The scattering parameter of the finite-range potential (1 − √r)/r in two dimensions, |m| = 1, bounded by its Born series

In the continuum in two dimensions, H = −∇² + g v(r) (ħ = 1, mass ½), with v(r) = (1 − √r)/r for r < 1 and v = 0 beyond. At zero energy and |m| = 1 the radial function R approaches r − a/r. How tightly do N Born terms confine a at g = −10.4 and g = 300, and what changes with |m| = 2?

Bounds are rounded outwards (lower ones down, upper ones up), as is the limit on the eigenvalues x, but coefficients in formulas go to the nearest. Percentages, except shares of μ, come from the printed numbers.

Expand R/r = Σ(−g)ⁿfₙ from the free solution f₀ = 1. Later orders are bounded and solve −fₙ₊₁″ − 3fₙ₊₁′/r = v fₙ with fₙ₊₁′(1) = −2fₙ₊₁(1). Then a = m₀g − m₁g² + m₂g³ − …, with mₙ = fₙ₊₁(1).

v f₀ = 1/r − 1/√r
f₁ = 1/6 − r/3 + 4r^(3/2)/21
m₀ = 1/42 ≈ 0.02380952
v f₁ = 1/(6r) − 1/(6√r) − 1/3 + 11√r/21 − 4r/21
f₂ = 11/630 − r/18 + 2r^(3/2)/63 + r²/24 − 44r^(5/2)/945 + 4r³/315
m₁ = 11/7560 ≈ 0.001455026
v f₂ = 11/(630r) − 11/(630√r) − 1/18 + 11√r/126 + 5r/504 − 667r^(3/2)/7560 + 8r²/135 − 4r^(5/2)/315
f₃ = 97/63504 − 11r/1890 + 22r^(3/2)/6615 + r²/144 − 22r^(5/2)/2835 − r³/1512 + 667r^(7/2)/145530 − r⁴/405 + 16r^(9/2)/36855
m₂ = 296/2837835 ≈ 0.0001043049
m₃ = 74593/9535125600, m₄ ≈ 5.955776×10⁻⁷, m₅ ≈ 4.558363×10⁻⁸, m₆ ≈ 3.495617×10⁻⁹

These are moments of a positive measure μ on the eigenvalues x of the Birman–Schwinger kernel K = √v (−∇²)⁻¹ √v, and a = ∫ g dμ/(1 + gx). Here Tr K = 1/6 ≈ 0.16667 and Tr K² = 1/140 ≈ 0.0071429, which exceeds each x², so 0 < x < 1/11.8. For g > −11.8, Jensen's inequality for dμ shows that (g/42)/(1 + 11g/180) is below a for repulsion and above it for attraction. For x dμ it gives a ≤ g/42 − (11g²/7560)/(1 + 2368g/33033). For (1 − 11.8x)dμ, whose mean is (m₁ − 11.8m₂)/(m₀ − 11.8m₁) = 25453/753753, it gives a ≥ 0.0110388g/(1 + 25453g/753753) + 0.0127707g/(1 + 5g/59). With m₀m₂ − m₁² = 20959/57210753600, m₀m₃ − m₁m₂ ≈ 3.4495×10⁻⁸ and m₁m₃ − m₂² ≈ 5.0312×10⁻¹⁰, the two-point Gauss rule sharpens the first formula to (g/42 + 0.000786852g²)/(1 + 41443g/440139 + 0.00137335g²). Decimals are shown rounded, while these formulas, the Born sums and the bounds use unrounded ones. The tables use such rules for N moments, fixing nodes at the ends of the range as needed (Radau, Lobatto), and gaps are relative to a as found by direct integration.

At g = −10.4 the sector has no bound state, since 10.4 < 11.8:
N | Born sum | lower | upper | gap
1 | −0.2476 | −2.09 | −0.247 | 190%
2 | −0.4050 | −1.575 | −0.679 | 92%
3 | −0.5223 | −1.297 | −0.866 | 44%
4 | −0.6138 | −1.169 | −0.959 | 22%
5 | −0.6863 | −1.025 | −0.9704 | 5.6%
6 | −0.7440 | −0.9813 | −0.972019 | 0.95%
7 | −0.7900 | −0.97268 | −0.9721015 | 0.060%
Direct integration (uncertified) gives −0.9721081, so the four-term sum misses by 37% and the Gauss rule by 1.3%.

At g = 300 the series diverges, its radius being below m₀/m₁ ≈ 16.36:
N | Born sum | lower | upper | gap
1 | 7.143 | 0.270 | 7.15 | 1190%
2 | −123.8 | 0.369 | 2.19 | 316%
3 | 2692 | 0.442 | 1.325 | 153%
4 | −60670 | 0.510 | 1.048 | 93%
5 | 1387000 | 0.520 | 0.691 | 30%
6 | −3.184×10⁷ | 0.559 | 0.672 | 20%
7 | 7.326×10⁸ | 0.561 | 0.594 | 5.7%
Direct integration (uncertified) gives 0.577, so the upper bound has 88% of the slack at N = 4. The hard sphere's a ≤ 1 beats the upper bound up to N = 4.

With |m| = 2, R approaches r² − a/r², R/r² = Σ(−g)ⁿfₙ, f₀ = 1 and −fₙ₊₁″ − 5fₙ₊₁′/r = v fₙ with fₙ₊₁′(1) = −4fₙ₊₁(1):
v f₀ = 1/r − 1/√r
f₁ = 1/12 − r/5 + 4r^(3/2)/33
m₀ = 1/220 ≈ 0.004545455
v f₁ = 1/(12r) − 1/(12√r) − 1/5 + 53√r/165 − 4r/33
f₂ = 157/39600 − r/60 + r^(3/2)/99 + r²/60 − 212r^(5/2)/10725 + 4r³/693
m₁ = 17/240240 ≈ 0.00007076257
v f₂ = 157/(39600r) − 157/(39600√r) − 1/60 + 53√r/1980 + 13r/1980 − 521r^(3/2)/14300 + 5752r²/225225 − 4r^(5/2)/693
f₃ = 18691/129729600 − 157r/198000 + 157r^(3/2)/326700 + r²/720 − 53r^(5/2)/32175 − 13r³/41580 + 521r^(7/2)/375375 − 719r⁴/900900 + 16r^(9/2)/106029
m₂ = 2819/1925352000 ≈ 1.464148×10⁻⁶
m₃ ≈ 3.372285×10⁻⁸
Now Tr K = 1/12 ≈ 0.083333 and Tr K² = 13/13200 ≈ 0.00098485, so 0 < x < 1/31. For g > −31, 0.00353371g/(1 + 0.0107891g) + 0.00101175g/(1 + g/31) ≤ a ≤ g/220 − (17g²/240240)/(1 + 19733g/953700). At g = −10.4 that is −0.05723 ≤ a ≤ −0.057024, around the integrated −0.0571014, a gap of 0.36% instead of 44%. The Gauss rule (g/220 + 0.0000662701g²)/(1 + 0.0301472g + 0.000147212g²) gives a ≤ −0.0570977. Numerically, the largest x is 1/39.50 instead of 1/13.03, and its share of μ 41% instead of 72%.